61 electrons in a three-dimensional parabolic dot

N = 61 electrons have H = Σ½(pᵢ² + rᵢ²) + ΣV(rᵢⱼ) on ℝ³, in oscillator units, with V = 0.25/r for each of 1830 pair distances r. This is Hooke's atom with ω = 16 in atomic units. E is the ground-state energy.

Bounds are rounded outwards (lower ones down, upper ones up), and the constants in the Onsager bound in the safe direction. Gaps come from the printed numbers.

Filling shells gives 2 × 1.5 + 6 × 2.5 + 12 × 3.5 + 20 × 4.5 + 21 × 5.5 = 265.5 for V = 0, of which 264 is internal. Keeping fractions x of the internal kinetic energy and y of the trap leaves 264√(xy).

Tangent: convexity in r² gives 1/r ≥ 3/(2 × 3.35) − r²/(2 × 3.35³). Over 1830 pairs that uses 61 × 0.25/3.35³ = 0.40564 of the trap, so E ≥ 1.5 + 264√0.59436 + 686.25/3.35, at least 409.88.

Pairs: give them 0.02 of the kinetic energy and 0.41 of the trap, as 0.04p²/61 + 0.41r²/122 + 0.25/r each. Its levels are certified to be at least 0.1149 if even and 0.1150 if odd, and the Young diagram [2³⁰,1] allows the most even pairs, (1830 − 870)/2 = 480. So E ≥ 1.5 + 264√(0.98 × 0.59) + 480 × 0.1149 + 1350 × 0.1150 ≥ 412.64. Giving them everything, as Hall and Post do, yields 346.76.

Onsager: centre a countercharge 61 on the centre of mass, ρ = 0, filling a ball of radius 3.25. Its potential is at least 91.5(1 − ρ²/31.6875)/3.25, and its self-energy is 2232.6/3.25. Spreading each electron in a ball of radius 3.25/∛61 costs at most 0.9∛61/3.25. As field energy is positive, ΣV + 0.44425 × ½Σρᵢ² ≥ 0.25 × (1030.430 − 66.497) up to rounding, so E ≥ 1.5 + 264√0.55575 + 240.983, at least 439.29.

From above, average the C(30, 21) determinants of least quanta at internal frequency Ω. By relative quanta q, with 1/r in units of √(Ω/2π):
q | pairs | ⟨1/r⟩ | product
0 | 166697/1856 | 2 | 179.630
1 | 215505/464 | 4/3 | 619.267
2 | 171483/928 | 7/6 | 215.586
3 | 488235/928 | 1 | 526.115
4 | 131985/928 | 11/12 | 130.373
5 | 33831/116 | 5/6 | 243.039
6 | 51191/928 | 25/32 | 43.096
7 | 64827/928 | 35/48 | 50.937
8 | 11025/1856 | 133/192 | 4.115
The sum is 2012.158, so the energy is 1.5 + 132(Ω + 1/Ω) + 200.684√Ω, and Ω = 0.73 gives E ≤ 450.15.

Relative to the shift 450.15 − 265.5, the gaps are 22% for the tangent, 20% for pairs and 5.9% for Onsager, so 439.29 ≤ E ≤ 450.15.

For other N:
N | free | tangent point | tangent bound | radius | Onsager | Ω | upper
30 | 105 | 2.9 | 143.87 | 2.8 | 150.30 | 0.8 | 154.72
60 | 260 | 3.35 | 400.03 | 3.2 | 428.46 | 0.73 | 439.10
62 | 271 | 3.4 | 419.79 | 3.25 | 450.22 | 0.73 | 461.29
122 | 663 | 3.95 | 1172.36 | 3.8 | 1287.82 | 0.65 | 1313.90